Beyond T2 with three-electron density matrices: H₃NNH₂⁺, (6e, 6o)

The model geometry is Cs, with these bond lengths in Å: N1–N2 1.42; N1–H1, N1–H2 1.02; N2–H3, N2–H4 1.03; N2–H5 1.03. Angles: H5–N2–N1 117°, H3–N2–N1 109°, H1–N1–N2 110°. Dihedrals: H5–N2–N1–H1 −62°, H3–N2–N1–H1 61°, H4–N2–N1–H1 175°. H is the Coulomb Hamiltonian of 6 electrons in the 6 natural orbitals of a ¹A′ CASSCF/cc-pVDZ solution, with 6 inner orbitals (5 a′, 1 a″) kept full. This finite model is defined by its integrals in double precision, and its lower bounds say nothing about the continuum.

Orbitals (Cs labels; main atomic weights):
1 (a′): σ(N1–H1, N1–H2); N1 2p 51%, H1/H2 1s 30%
2 (a″): σ(N1–H1, N1–H2); N1 2p 62%, H1/H2 1s 36%
3 (a′): σ(N1–N2); N2 2p 47%, N1 2p 41%
4 (a′): σ*(N1–N2); N1 2p 33%, N2 2p 29%, N1 2s 18%
5 (a′): σ*(N1–H1, N1–H2); H1/H2 1s 48%, N1 2p 27%, non-valence 12%
6 (a″): σ*(N1–H1, N1–H2); H1/H2 1s 58%, N1 2p 32%

The determinant Φ with occupations |222000⟩ lies at −111.5376 hartree. E is H's lowest singlet eigenvalue, in millihartree (mEh) from there, and −E will be called the correlation energy. How much of the gap that the two-electron conditions leave do the four three-electron conditions close, and which of them matter?

Energy bounds are rounded outwards (lower ones down, upper ones up). The gaps and percentages that follow come from the printed numbers.

⟨H⟩ is linear in the one- and two-electron density matrices (the moments), so its minimum under conditions that every state obeys is a lower bound, here certified in interval arithmetic. The minimizing moments are called the optimum. With annihilators a, occupations n = a†a and their total N, ⟨B†B⟩ ≥ 0 for any linear combination B of monomials aa (D), a†a† (Q) or a†a (G). For aaa (T1) or a†aa (T2), the three-electron terms cancel in ⟨B†B + BB†⟩ ≥ 0. The moments are spin-invariant, and obey the sum rules ⟨X(N − 6)⟩ = ⟨XS_z⟩ = 0 for X = 1 or a†a.

Full CI (95 ¹A′ functions) gives a state Ψ with the leading weights |222000⟩ 0.968, |220200⟩ 0.0078, |112011⟩ 0.0054, |202002⟩ 0.0042, |022020⟩ 0.0028, |220110⟩ 0.0017. Ψ proves E ≤ −73.5014 and is numerically exact, so a lower bound's gap to that is its own slack. With two-electron moments alone:
conditions | E ≥ | gap | gap over −E | seconds
DQG | −77.74 | 4.2386 | 5.8% | 0.2
DQG+T1 | −74.462 | 0.9606 | 1.3% | 0.4
DQG+T1+T2 | −73.6240 | 0.1226 | 0.17% | 1.3

T1 and T2 each ask only that a sum of two squares be positive. With three-electron moments as further unknowns, each square can be held positive alone: ⟨B†B⟩ ≥ 0 for B of type aaa (D3) and a†a†a† (Q3), which add up to T1, and a†aa (E3) and a†a†a (F3), which add up to T2. The sum rules, now also with X = a†a†aa, tie the 20 electron triples to the 15 pairs. The unknowns grow from 204 to 1,579, and the new conditions are matrices of these sizes, by spatial symmetry.
operators | a′ | a″
D3, Q3, spin 1/2 | 36 | 34
D3, Q3, spin 3/2 | 8 | 12
E3, F3, spin 1/2 | 112 | 104
E3, F3, spin 3/2 | 44 | 46

Each line below adds some of them to DQG+T1+T2. An eigenvalue is the least value of a condition's mean square over B with coefficients of norm 1, and the last column has those below −10⁻⁵ of the conditions left out, at the optimum found. That optimum is uncertified. Its three-electron moments do not enter ⟨H⟩ and need not be unique, so one violated inequality can sometimes be mended at no cost, even where the whole condition cannot.
added | E ≥ | gap over −E | share of the DQG+T1+T2 gap closed | seconds | eigenvalues
D3 and Q3 | −73.6240 | 0.17% | 0% | 9.0 | E3 −0.00059, F3 −0.00067
E3 | −73.5089 | 0.010% | 94% | 11 | Q3 −0.00002, F3 −0.00003
F3 | −73.5105 | 0.012% | 93% | 11 | D3 −0.00003, E3 −0.00004
E3 and F3 | −73.5029 | 0.0020% | 99% | 13 | –
all four | −73.5029 | 0.0020% | 99% | 14 | –

With D3 and Q3, the optimum violates F3, for example on orbitals 2 [σ(N1–H1, N1–H2)], 4 [σ*(N1–N2)] and 5, 6 [σ*(N1–H1, N1–H2)]. Take B₁ = a†₅↑a†₆↑a₂↓, B₂ = a†₄↑a†₆↑a₂↓ and B₃ = a†₂↑a†₆↑a₅↓.
rounded mean of | Ψ | optimum
B₁†B₁ = n₂↓(1−n₅↑)(1−n₆↑) = n₂↓ − n₂↓n₅↑ − n₂↓n₆↑ + n₂↓n₅↑n₆↑ | 0.979091 | 0.978941
B₂†B₂ = n₂↓(1−n₄↑)(1−n₆↑) | 0.974376 | 0.974270
B₃†B₃ = (1−n₂↑)n₅↓(1−n₆↑) | 0.000774 | 0.000754
B₁†B₂ = −n₂↓(1−n₆↑)a†₄↑a₅↑ | 0.001004 | 0.001011
B₁†B₃ = −(1−n₆↑)a†₂↑a†₂↓a₅↓a₅↑ | 0.025848 | 0.025739
B₂†B₃ = −(1−n₆↑)a†₂↑a†₂↓a₅↓a₄↑ | 0.009229 | 0.009250
For B = 3B₁ + B₂ − 106B₃, the last column gives ⟨B†B⟩ = 9×0.978941 + 0.974270 + 11236×0.000754 + 6×0.001011 − 636×0.025739 − 212×0.009250 = −0.068255, against 0.093007 in Ψ. T2 lets this pass, because the optimum's ⟨BB†⟩ is about 7.5, which makes up for it. Imposing this 3×3 block alone gains next to nothing.

The optima can be compared with Ψ. In this selection, n with no arrow counts both spins, and S is an orbital's spin.
rounded mean of | Ψ | all four | DQG+T1+T2 | DQG
n₁ | 1.980 | 1.980 | 1.980 | 1.978
n₂ | 1.980 | 1.980 | 1.979 | 1.978
n₃ | 1.975 | 1.975 | 1.975 | 1.974
n₄ | 0.026 | 0.026 | 0.026 | 0.026
n₅ | 0.020 | 0.020 | 0.020 | 0.022
n₆ | 0.019 | 0.019 | 0.019 | 0.022
a†₄↑a†₄↓a₃↓a₃↑ | −0.089 | −0.089 | −0.089 | −0.092
a†₆↑a†₆↓a₂↓a₂↑ | −0.066 | −0.066 | −0.066 | −0.071
a†₅↑a†₅↓a₁↓a₁↑ | −0.054 | −0.054 | −0.054 | −0.066
S₁·S₂ | −0.004 | −0.004 | −0.004 | −0.004
S₂·S₆ | −0.004 | −0.004 | −0.004 | −0.003

So −73.5029 ≤ E ≤ −73.5014. The three-electron conditions divide the gap by about 0.1226/0.0015 = 82, for 11 times the run time.